Band bottom of a tetragonal array of antidots with space group P4₂/mnm

A particle in the infinite continuum has H = −∇²/(4π²) + V. The cell is spanned by perpendicular vectors of lengths 1, 1 and 1.25. With centres in fractional coordinates, V = 0.6 in cubes of side 0.32 (parallel to the axes) centred at (0.2, 0.2, 0.2), (0.2, 0.2, 0.8), (0.3, 0.7, 0.3), (0.3, 0.7, 0.7), (0.7, 0.3, 0.3), (0.7, 0.3, 0.7), (0.8, 0.8, 0.2) and (0.8, 0.8, 0.8); and V = 0 elsewhere. Bound its least energy E₀.

Bounds are rounded outwards (lower ones down, upper ones up), and each term in a sum's upper bound is rounded up. Percentage widths come from the printed numbers.

The cubes fill f = 8×0.32³/1.25 ≈ 0.2097152 of the cell. So ⟨V⟩ ≈ 0.125829, its variance is σ² ≈ 0.059665, and 0 ≤ E₀ ≤ 0.12583. Wave vectors are listed in the reciprocal basis, so exp(2πi G·r) is periodic for integers G = (h, j, l), and |G|² = h² + j² + 0.64l². The ground state is periodic, and every wave but the constant has kinetic energy t = |G|² ≥ 0.64. Temple's bound is ⟨V⟩ − σ²/(0.64 − ⟨V⟩) ≥ 0.009. Capping all those t at 0.64 lowers H to 0.64 + V minus 0.64 times the projector on the constant. So E is a lower bound if 0.64 + V − E is positive, with harmonic mean at least 0.64. At E = 0.06875 that mean is 1/(0.2097152/1.17125 + 0.7902848/0.57125) ≈ 0.640007.

The Fourier coefficients are V(G) = V f F S, where F is the product of sin x/x at x = π × side × each Cartesian component of G, and S is the mean of exp(−2πi G·r) over the centres. Let w sum |V(G)|² over a set of equivalent G, so that by Parseval the w total σ². Among the first shells, it vanishes for (0, 0, 1), (1, 0, 0) and (1, 0, 2). Off the constant, H ≥ t, so by the Schur complement any E below 0.64 with Σ w/(t − E) ≤ ⟨V⟩ − E is a lower bound. Try E = 0.10963, with F and w calculated from unrounded values:

G | count | t | F | S | w | w/(t − 0.10963) ≤
(1, 0, 1) | 8 | 1.64 | 0.752 | 0.095 | 0.000654 | 0.000428
(1, 1, 0) | 4 | 2 | 0.705 | 0.095 | 0.00028734 | 0.000153
(0, 0, 2) | 2 | 2.56 | 0.621 | −0.809 | 0.007999 | 0.003265
(1, 1, 1) | 8 | 2.64 | 0.632 | −0.280 | 0.0039495 | 0.001561
(2, 0, 0) | 4 | 4 | 0.450 | −0.809 | 0.008395 | 0.002158

The remaining 0.03838, or 64% of σ², has t ≥ 4.56 and adds at most 0.008625. The total, 0.016190, is under ⟨V⟩ − E ≥ 0.016199, so E₀ ≥ 0.10963, which beats 0.06875.

Now keep all waves below t = Λ, and write [g] for a function's matrix in them. Schur's bound subtracts ([V²] − [V]²)/(Λ − E) from [V]. Capping the kinetic energy at Λ replaces [V] by [1/(Λ + V − E)]⁻¹ − Λ + E, since a positive g is at least [1/g]⁻¹. Either way, E is a lower bound if t plus that matrix has no eigenvalue below E.

waves | Λ | Ritz (upper) | Schur | capped | width/(⟨V⟩ − E₀) | time
1 | 0.640 | 0.126 | 0.028 | 0.068 | 587% | 4 ms
19 | 2.56 | 0.126 | 0.101 | 0.105 | 213% | 9 ms
41 | 4.56 | 0.1188 | 0.1109 | 0.1114 | 75% | 8 ms
139 | 9.64 | 0.1165 | 0.1143 | 0.1144 | 21% | 38 ms
399 | 18.2 | 0.11608 | 0.11529 | 0.11530 | 7.9% | 0.2 s
1011 | 33.4 | 0.11595 | 0.11560 | 0.11560 | 3.5% | 2.4 s

So 0.11560 ≤ E₀ ≤ 0.11595. The table's percentages take ⟨V⟩ − E₀ as 0.009879. From 139 waves on, the width falls about as Λ^−1.4. The Ritz state has kinetic energy 0.0093, and 18% of its weight in the cubes, which fill 21%.

Second-order perturbation theory has Σw/t ≈ 0.000399 + 0.000144 + 0.003125 + 0.001496 + 0.002099, plus at most 0.008417. Its energy, in [0.11014, 0.11857], isn't placed on either side of E₀ by these bounds.

At other strengths:

V scaled by | ⟨V⟩ | capped, one wave | E₀ from 399 waves
−1 | −0.12583 | −0.26449 | [−0.13779, −0.13687]
0.25 | 0.03146 | 0.02636 | [0.030767, 0.030819]
1 | 0.12583 | 0.06875 | [0.11530, 0.11608]
4 | 0.50332 | 0.10993 | [0.3638, 0.3732]